Anticommutation bounds for the Ising–Dzyaloshinskii–Moriya model on a 9-site fragment of the body-centred cubic lattice

With Pauli matrices X, Y, Z on 9 sites, H is the sum of
−2ZᵢZⱼ + XᵢYⱼ − YᵢXⱼ on i–j = 1–2, 1–3, 2–4, 2–5, 3–4, 3–5, 5–7, 5–8, 6–7, 6–8, 7–9, 8–9
Bound its lowest eigenvalue E₀.

Bounds, including those on the stars' eigenvalues, are rounded outwards (lower ones down, upper ones up). Percentages come from the printed bounds.

The 36 terms alone give E₀ ≥ −12×2 − 24×1 = −48. If strings P anticommute in pairs, (Σ cP)² = Σ c². Split H into such groups, and add up their minima:
  −2Z₁Z₂ − Y₂X₄ + X₂Y₅ ≥ −√6
  X₁Y₂ + X₂Y₄ − 2Z₂Z₅ ≥ −√6
  −Y₁X₂ − 2Z₂Z₄ − Y₂X₅ ≥ −√6
  −2Z₁Z₃ + X₃Y₄ − Y₃X₅ ≥ −√6
  X₁Y₃ − 2Z₃Z₄ + X₃Y₅ ≥ −√6
  −Y₁X₃ − Y₃X₄ − 2Z₃Z₅ ≥ −√6
  −2Z₅Z₇ − Y₆X₇ − Y₇X₉ ≥ −√6
  X₅Y₇ − 2Z₆Z₇ + X₇Y₉ ≥ −√6
  −Y₅X₇ + X₆Y₇ − 2Z₇Z₉ ≥ −√6
  −2Z₅Z₈ + X₆Y₈ + X₈Y₉ ≥ −√6
  X₅Y₈ − Y₆X₈ − 2Z₈Z₉ ≥ −√6
  −Y₅X₈ − 2Z₆Z₈ − Y₈X₉ ≥ −√6
So E₀ ≥ −12×√6 ≥ −29.394.

Or split H into stars, each with half of each of one site's bonds. Their lowest eigenvalues are at least −2.001 for {1,4,6,9}, −3.001 for {2,3,7,8} and −4.001 for {5}, so E₀ ≥ −24.009.

From above, take a stabilizer state with Z₁Z₂ = Z₁Z₃ = Z₂Z₄ = Z₂Z₅ = Z₅Z₇ = Z₅Z₈ = Z₆Z₇ = Z₇Z₉ = +1. Then Z₃Z₄ = Z₁Z₂·Z₁Z₃·Z₂Z₄ = +1, Z₃Z₅ = Z₁Z₂·Z₁Z₃·Z₂Z₅ = +1, Z₆Z₈ = Z₅Z₇·Z₅Z₈·Z₆Z₇ = +1 and Z₈Z₉ = Z₅Z₇·Z₅Z₈·Z₇Z₉ = +1. The other 24 terms average 0, as each anticommutes with one of these (X₁Y₂ with Z₁Z₃, Y₁X₂ with Z₁Z₃, X₁Y₃ with Z₁Z₂, Y₁X₃ with Z₁Z₂, X₂Y₄ with Z₁Z₂, Y₂X₄ with Z₁Z₂, X₂Y₅ with Z₁Z₂, Y₂X₅ with Z₁Z₂, …). So E₀ ≤ −12×2 = −24.

Diagonalization certifies −24.00001 ≤ E₀ ≤ −23.99999. Relative to that upper bound, the groups are 22% off, the stars 0.038% and the stabilizer state <0.001%. A moment bound minimizes ⟨H⟩ requiring only ⟨O†O⟩ ≥ 0, for O in the span of 1 and:
  the 27 single Paulis (69 moments after symmetry): no gain over −48
  the 36 terms, knowing only which anticommute (Lovász): E₀ ≥ −29.394, 22% off
  the terms, with their true products (171 moments): E₀ ≥ −24.00001, <0.001% off
  + all strings on a site or bond (327 moments, 0.1 s): E₀ ≥ −24.00001, <0.001% off
  + products of touching terms (1518 moments, 3 s): E₀ ≥ −24.00001, <0.001% off
  + products of any two terms (3849 moments, 110 s): E₀ ≥ −24.00001, <0.001% off

Uncertified means of each type of term:
term | Lovász | last relaxation | a ground state
ZZ | 0.817 | 1.000 | 1.000
XY | −0.408 | 0.000 | 0.000
YX | 0.408 | 0.000 | 0.000